Do the charges −1, −1.05 and 3/2 bind at masses 1, 1 and 1?

In the 3D continuum (ħ = 1), three particles with masses 1, 1 and 1 and charges −1, −1.05 and 3/2 have
H = p₁²/2 + p₂²/2 + p₃²/2 + 1.05/r₁₂ − 3/(2r₁₃) − 1.575/r₂₃.
E is the bottom of the spectrum at zero total momentum, with no exchange symmetry imposed.

Final and intermediate bounds are rounded outwards (lower ones down, upper ones up), with their coefficients rounded in the safe direction. Percentages come from the printed numbers.

1. The threshold. The atom 13 has reduced mass 1/2 and energy −9/16 and the atom 23 has reduced mass 1/2 and energy −0.62015625, so binding means E < −0.62015625. Far away, particle 1 feels −0.45/r, which guarantees some binding but not how much.

2. One exponential. Any state's mean energy bounds E from above. Put r₁₂ = x + y, r₁₃ = x + z, r₂₃ = y + z, with volume r₁₂r₁₃r₂₃ dx dy dz. For the weight exp(−αx − βy − γz), let Π = αβγ. In units of 1/Π³, the overlap (the integral of 1) is 2(α + β + γ)(αβ + αγ + βγ) − 4Π, and the integral of 1/r₁₂ is 2α²β² + (α + β + γ)Π. By parts, ψ = e^(−F) has ⟨p²⟩ = ⟨∇²F⟩/2. Between two exponentials with exponents a, b and a′, b′ at a particle, its p² gives (a + b)(a′ + b′) − (ab′ + a′b)(1 − cos θ), with θ the angle there, and the integral of 1 − cos θ₁ is 4α²(β + γ). Take ψ = exp(−2r₁₃ − 5r₂₃/2).
ψ² has (α, β, γ) = (4, 5, 9), Π = 180 and overlap 2·18·101 − 4·180 = 2916. 1/r₁₂ gives 2·20² + 3240 = 4040, 1/r₁₃ gives 2·36² + 3240 = 5832 and 1/r₂₃ gives 2·45² + 3240 = 7290.
Then p₁² gives 2·5832 = 11664, p₂² gives (5/2)·7290 = 18225 and p₃² gives 2·5832 + (5/2)·7290 = 29889. The kinetic energy is (1/2)·11664 + (1/2)·18225 + (1/2)·29889 = 29889 and the net attraction is −1.05·4040 + (3/2)·5832 + 1.575·7290 = 63951/4.
Multiplying the exponents by λ gives ⟨H⟩ ≤ 10.25λ² − 5.4827λ. At λ ≈ 0.2674, E ≤ −5.4827²/(4·10.25) ≤ −0.7331. That is 18.2% below −0.62015625.

3. Two exponentials. Take ψ = φ + 2χ/3, with φ = exp(−7r₁₃ − 4r₂₃) and χ = exp(−r₁₂ − 2r₁₃ − 8r₂₃).
φ² has (α, β, γ) = (14, 8, 22), Π = 2464 and overlap 2·44·596 − 4·2464 = 42592. 1/r₁₂ gives 2·112² + 108416 = 133504, 1/r₁₃ gives 2·308² + 108416 = 298144 and 1/r₂₃ gives 2·176² + 108416 = 170368.
Then p₁² gives 7·298144 = 2087008, p₂² gives 4·170368 = 681472 and p₃² gives 7·298144 + 4·170368 = 2768480. The kinetic energy is (1/2)·2087008 + (1/2)·681472 + (1/2)·2768480 = 2768480 and the net attraction is −1.05·133504 + (3/2)·298144 + 1.575·170368 = 575366.4.
φχ has (α, β, γ) = (10, 13, 21), Π = 2730 and overlap 2·44·613 − 4·2730 = 43024. 1/r₁₂ gives 2·130² + 120120 = 153920, 1/r₁₃ gives 2·210² + 120120 = 208320 and 1/r₂₃ gives 2·273² + 120120 = 269178. The three 1 − cos θ give 13600, 20956 and 40572.
Then p₁² gives 21·43024 − 7·13600 = 808304, p₂² gives 36·43024 − 4·20956 = 1465040 and p₃² gives 110·43024 − 64·40572 = 2136032. The kinetic energy is (1/2)·808304 + (1/2)·1465040 + (1/2)·2136032 = 2204688 and the net attraction is −1.05·153920 + (3/2)·208320 + 1.575·269178 = 574819.35.
χ² has (α, β, γ) = (6, 18, 20), Π = 2160 and overlap 2·44·588 − 4·2160 = 43104. 1/r₁₂ gives 2·108² + 95040 = 118368, 1/r₁₃ gives 2·120² + 95040 = 123840 and 1/r₂₃ gives 2·360² + 95040 = 354240.
Then p₁² gives 118368 + 2·123840 = 366048, p₂² gives 118368 + 8·354240 = 2952288 and p₃² gives 2·123840 + 8·354240 = 3081600. The kinetic energy is (1/2)·366048 + (1/2)·2952288 + (1/2)·3081600 = 3199968 and the net attraction is −1.05·118368 + (3/2)·123840 + 1.575·354240 = 619401.6.
Relative to φ², the other two have the weights (4/3)·(176/195)³ ≈ 0.9803314 and (4/9)·(154/135)³ ≈ 0.6597484. The sums are about 113208 for the norm, 7040980 for the kinetic energy and 1547530 for the attraction.
Multiplying the exponents by λ gives ⟨H⟩ ≤ 62.196λ² − 13.669λ. At λ ≈ 0.1099, E ≤ −13.669²/(4·62.196) ≤ −0.7510.

Result: E ≤ −0.7510. The system is bound by at least 0.7510 − 0.62015625 ≥ 0.1308, or about 21.1% of the atom's binding energy. A large basis gives −0.7649 (uncertified), so the proof finds about 90% of the binding.
Step 3's state has ⟨1/r₁₂⟩ ≤ 0.352, ⟨1/r₁₃⟩ ≈ 0.567 and ⟨1/r₂₃⟩ ≈ 0.648. So it stays below −0.62015625 while the coefficient of 1/r₁₂ is under 1.05 + 0.1308/0.352 ≥ 1.42.

Second case. Three particles with masses 1, 1 and 1 and charges −1, −1.1 and 3/2 have
H = p₁²/2 + p₂²/2 + p₃²/2 + 1.1/r₁₂ − 3/(2r₁₃) − 1.65/r₂₃.

1. The threshold. The atom 13 has reduced mass 1/2 and energy −9/16 and the atom 23 has reduced mass 1/2 and energy −0.680625, so binding means E < −0.680625. Far away, particle 1 feels −0.4/r, which guarantees some binding but not how much.

2. One exponential. Take ψ = exp(−r₁₃ − 3r₂₃/2).
ψ² has (α, β, γ) = (2, 3, 5), Π = 30 and overlap 2·10·31 − 4·30 = 500. 1/r₁₂ gives 2·6² + 300 = 372, 1/r₁₃ gives 2·10² + 300 = 500 and 1/r₂₃ gives 2·15² + 300 = 750.
Then p₁² gives 500, p₂² gives (3/2)·750 = 1125 and p₃² gives 500 + (3/2)·750 = 1625. The kinetic energy is (1/2)·500 + (1/2)·1125 + (1/2)·1625 = 1625 and the net attraction is −1.1·372 + (3/2)·500 + 1.65·750 = 1578.3.
Multiplying the exponents by λ gives ⟨H⟩ ≤ 3.25λ² − 3.1566λ. At λ ≈ 0.4856, E ≤ −3.1566²/(4·3.25) ≤ −0.7664. That is 12.6% below −0.680625.

3. Two exponentials. Take ψ = φ + 2χ/3, with φ = exp(−8r₁₃ − 5r₂₃) and χ = exp(−r₁₂ − 2r₁₃ − 9r₂₃).
φ² has (α, β, γ) = (16, 10, 26), Π = 4160 and overlap 2·52·836 − 4·4160 = 70304. 1/r₁₂ gives 2·160² + 216320 = 267520, 1/r₁₃ gives 2·416² + 216320 = 562432 and 1/r₂₃ gives 2·260² + 216320 = 351520.
Then p₁² gives 8·562432 = 4499456, p₂² gives 5·351520 = 1757600 and p₃² gives 8·562432 + 5·351520 = 6257056. The kinetic energy is (1/2)·4499456 + (1/2)·1757600 + (1/2)·6257056 = 6257056 and the net attraction is −1.1·267520 + (3/2)·562432 + 1.65·351520 = 1129384.
φχ has (α, β, γ) = (11, 15, 24), Π = 3960 and overlap 2·50·789 − 4·3960 = 63060. 1/r₁₂ gives 2·165² + 198000 = 252450, 1/r₁₃ gives 2·264² + 198000 = 337392 and 1/r₂₃ gives 2·360² + 198000 = 457200. The three 1 − cos θ give 18876, 31500 and 59904.
Then p₁² gives 24·63060 − 8·18876 = 1362432, p₂² gives 50·63060 − 5·31500 = 2995500 and p₃² gives 143·63060 − 82·59904 = 4105452. The kinetic energy is (1/2)·1362432 + (1/2)·2995500 + (1/2)·4105452 = 4231692 and the net attraction is −1.1·252450 + (3/2)·337392 + 1.65·457200 = 982773.
χ² has (α, β, γ) = (6, 20, 22), Π = 2640 and overlap 2·48·692 − 4·2640 = 55872. 1/r₁₂ gives 2·120² + 126720 = 155520, 1/r₁₃ gives 2·132² + 126720 = 161568 and 1/r₂₃ gives 2·440² + 126720 = 513920.
Then p₁² gives 155520 + 2·161568 = 478656, p₂² gives 155520 + 9·513920 = 4780800 and p₃² gives 2·161568 + 9·513920 = 4948416. The kinetic energy is (1/2)·478656 + (1/2)·4780800 + (1/2)·4948416 = 5103936 and the net attraction is −1.1·155520 + (3/2)·161568 + 1.65·513920 = 919248.
Relative to φ², the other two have the weights (4/3)·(104/99)³ ≈ 1.5457283 and (4/9)·(52/33)³ ≈ 1.7389444. The sums are about 264936 for the norm, 21673600 for the kinetic energy and 4247010 for the attraction.
Multiplying the exponents by λ gives ⟨H⟩ ≤ 81.807λ² − 16.030λ. At λ ≈ 0.09797, E ≤ −16.030²/(4·81.807) ≤ −0.7852.

Result: E ≤ −0.7852. The system is bound by at least 0.7852 − 0.680625 ≥ 0.1045, or about 15.4% of the atom's binding energy. A large basis gives −0.7989 (uncertified), so the proof finds about 88% of the binding.
Step 3's state has ⟨1/r₁₂⟩ ≤ 0.344, ⟨1/r₁₃⟩ ≈ 0.505 and ⟨1/r₂₃⟩ ≈ 0.722. So it stays below −0.680625 while the coefficient of 1/r₁₂ is under 1.1 + 0.1045/0.344 ≥ 1.40.